First stop band for sound in a laminate of six layers

Longitudinal waves cross an infinite laminate of period 1, obeying −(p u′)′ = λ w u with λ = (2πν)². Its layers have thicknesses d = 0.05, 0.2, 0.05, 0.1, 0.5 and 0.1, moduli p = 2, 20, 2, 2, 1 and 20, and densities w = 12, 1, 1, 12, 1 and 8. Bound the frequencies ν₁ and ν₂ at the edges of the first gap.

Bounds are rounded outwards (lower ones down, upper ones up). Percentages come from the printed numbers, and those after “at least” are rounded down.

The edges are the two lowest antiperiodic eigenvalues λⱼ = 1/xⱼ, and by Hadamard's theorem the period's transfer matrix has (2 + tr T)/4 = Π(1 − λxⱼ). A layer with r = d/p, m = wd and φ² = λrm multiplies (u, pu′) by [[cos φ, r sin φ/φ], [−λm sin φ/φ, cos φ]]. The running product T is a power series with exact rational coefficients, shown here cut short and rounded:

through layer | r | m | T₁₁ | T₁₂ | T₂₁ | T₂₂
1 | 0.025 | 0.6 | 1 − 0.0075λ + 9.3750×10⁻⁶λ² | 0.025 − 0.0000625λ | −0.6λ + 0.0015λ² | 1 − 0.0075λ + 9.3750×10⁻⁶λ²
2 | 0.01 | 0.2 | 1 − 0.0145λ + 3.4042×10⁻⁵λ² | 0.035 − 0.00016583λ | −0.8λ + 0.0036667λ² | 1 − 0.0135λ + 3.1208×10⁻⁵λ²
3 | 0.025 | 0.05 | 1 − 0.035125λ + 0.00013900λ² | 0.06 − 0.00053042λ | −0.85λ + 0.0049021λ² | 1 − 0.015875λ + 4.8367×10⁻⁵λ²
4 | 0.05 | 1.2 | 1 − 0.107625λ + 0.0020129λ² | 0.11 − 0.0036242λ | −2.05λ + 0.084552λ² | 1 − 0.117875λ + 0.0020311λ²
5 | 0.5 | 0.5 | 1 − 1.2576λ + 0.10305λ² | 0.61 − 0.097145λ | −2.55λ + 0.41545λ² | 1 − 0.297875λ + 0.023473λ²
6 | 0.005 | 0.8 | 1 − 1.2724λ + 0.10766λ² | 0.615 − 0.099858λ | −3.35λ + 1.4272λ² | 1 − 0.787875λ + 0.10211λ²

The full, unrounded product has
(2 + tr T)/4 ≈ 1 − 0.5150625 λ + 0.05244183 λ² − 0.002013320 λ³ + 3.982187×10⁻⁵ λ⁴ − 4.796535×10⁻⁷ λ⁵ + …

The xⱼ are the Green's operator's eigenvalues, all positive, and Newton's identities give its traces sₙ = Σ xⱼⁿ:
s₁ = Σr Σm/4 = 0.615×3.35/4 = 0.5150625
s₂ ≈ 0.5150625 s₁ − 0.05244183 × 2 ≈ 0.1604057
s₃ ≈ 0.5150625 s₂ − 0.05244183 s₁ + 0.002013320 × 3 ≈ 0.06164810
s₄ ≈ 0.5150625 s₃ − 0.05244183 s₂ + 0.002013320 s₁ − 3.982187×10⁻⁵ × 4 ≈ 0.02421835
s₅ ≈ 0.5150625 s₄ − 0.05244183 s₃ + 0.002013320 s₂ − 3.982187×10⁻⁵ s₁ + 4.796535×10⁻⁷ × 5 ≈ 0.009545860

Since x₁ ≤ s₁, ν₁ ≥ 0.221 (Lyapunov, Krein). The ratio sₙ/sₙ₋₁ bounds x₁ from below, being a weighted mean of the xⱼ. Likewise the roots of (s₃ − xs₂)(s₅ − xs₄) = (s₄ − xs₃)² are Ritz values, and bound x₁ and x₂ from below. From these s₂ to s₅, x² − 0.453230x + 0.0232061 ≈ 0, so x₁ ≥ 0.39438 and x₂ ≥ 0.0588. Each leaves less of s₅ for the other: x₁⁵ + x₂⁵ ≤ s₅, with x₂ ≤ x₁, gives x₁ ≤ 0.39442 and x₂ ≤ 0.0881. The exact traces confirm all four. Without rounding, in terms of ν = 1/(2π√x), and ending at other traces, against a true gap of about 0.3675 (uncertified, from the roots of 2 + tr T):

last trace | ν₁ | ν₂ | share of the gap proved
1 | ≥ 0.221 | ≥ 0.313 | none
2 | [0.251, 0.286] | ≥ 0.317 | 8.44%
3 | [0.2532, 0.2568] | ≥ 0.386 | 35.2%
4 | [0.25339, 0.25365] | [0.464, 0.845] | 57.2%
5 | [0.2534205, 0.2534299] | [0.548, 0.657] | 80.2%
6 | [0.2534218, 0.2534223] | [0.592, 0.630] | 92.1%
7 | [0.2534219, 0.2534220] | [0.611, 0.624] | 97.3%
8 | [0.2534219, 0.2534220] | [0.6178, 0.6217] | 99.2%
9 | [0.2534219, 0.2534220] | [0.6199, 0.6212] | 99.7%

Nine traces take 15 ms and forbid 0.2534220 < ν < 0.6199, a band 84% as wide as its central frequency. By their upper bounds, the two edges supply at least 76% and 12% of s₁, and 99% and 0.45% of s₃. The travel time is Σ√(rm) ≈ 0.122 + 0.0447 + 0.0354 + 0.245 + 0.500 + 0.0632, so Bragg's condition gives ν ≈ 0.495, inside the gap.